The saturation field of a spin-½ Heisenberg strip with three sites, two squares and seven pentagons per cell

Each cell n ∈ ℤ has spins aₙ, bₙ and cₙ of length ½ (ħ = 1), and

H = H₀ − h Sᶻ_total, with H₀ = Σₙ [0.5 (aₙ·bₙ + bₙ·cₙ₊₁) + aₙ·cₙ + aₙ·bₙ₊₁ + cₙ·cₙ₊₁ + 1.5 cₙ·aₙ₊₂].

Bracket h_sat, the least h at which the polarized state is a ground state.

Upper bounds are rounded up.

The polarized state has ⟨H₀⟩ = 2 × 0.5 × 1/4 + 3 × 1/4 + 1.5 × 1/4 = 1.375 per cell. A magnon (one spin lowered by a step) of momentum k costs an eigenvalue of h + T, where the Hermitian matrix T has

T_aa = −2, T_bb = −1, T_cc = −2.5 + cos k, T_ab = 0.25 + 0.5 e^(ik), T_ac = 0.5 + 0.75 e^(−2ik), T_bc = 0.25 e^(ik).

With u = cos k, det(h + T) = h³ + uh² − 5.5h² − 1.5u²h − 3.25uh + 9.0625h + 1.5u⁴ + 0.375u³ + (67/32)u − 127/32. This is h(h² − 4.5h + 4.3125) at k = 0 and h³ − 6.5h² + 10.8125h − 4.9375 at k = π. Over all k, the largest root in h occurs at k = π. Below it a magnon lowers the energy, so h_sat ≥ h₁ ≈ 4.210547.

For each spin let ν = ½ − Sᶻ and β = S⁺. Then, summing the quadratic form over sites, H = const + β†(h + T)β + V, with

V = Σₙ [0.5 [ν(aₙ)ν(bₙ) + ν(bₙ)ν(cₙ₊₁)] + ν(aₙ)ν(cₙ) + ν(aₙ)ν(bₙ₊₁) + ν(cₙ)ν(cₙ₊₁) + 1.5 ν(cₙ)ν(aₙ₊₂)].

Every part is nonnegative at h₁, so h_sat = h₁ exactly.

For comparison, H is the sum of the translates of

K = (1/4) (a₂·b₂ + a₃·b₃) + a₂·c₂ + a₂·b₃ + (1/2) b₁·c₂ + c₁·c₂ + (3/2) c₁·a₃ − h[(1/2) (aᶻ₂ + aᶻ₃ + cᶻ₁ + cᶻ₂) + (1/3) (bᶻ₁ + bᶻ₂ + bᶻ₃)],

whose polarized state lies below all its states with 1, 2, 3 and 4 magnons beyond h ≈ 4.2974, 3.742, 2.969 and 2.369 respectively (no larger number needs more than the highest of these), so h_sat ≤ 4.298. Adding to K the best terms that cancel between translates gives 4.21055.

With coupling g on cₙ·aₙ₊₂, the cluster c₁…b₄ confirms each h₁ as h_sat to 0.00001:

g | h₁ | reached at
−1.5 | 2.3329 | k ≈ 0.603π
0.375 | 3.2143 | k = π
0.75 | 3.5335 | k = π
2.25 | 4.9162 | k = π
3 | 5.6369 | k = π
4.5 | 7.1008 | k = π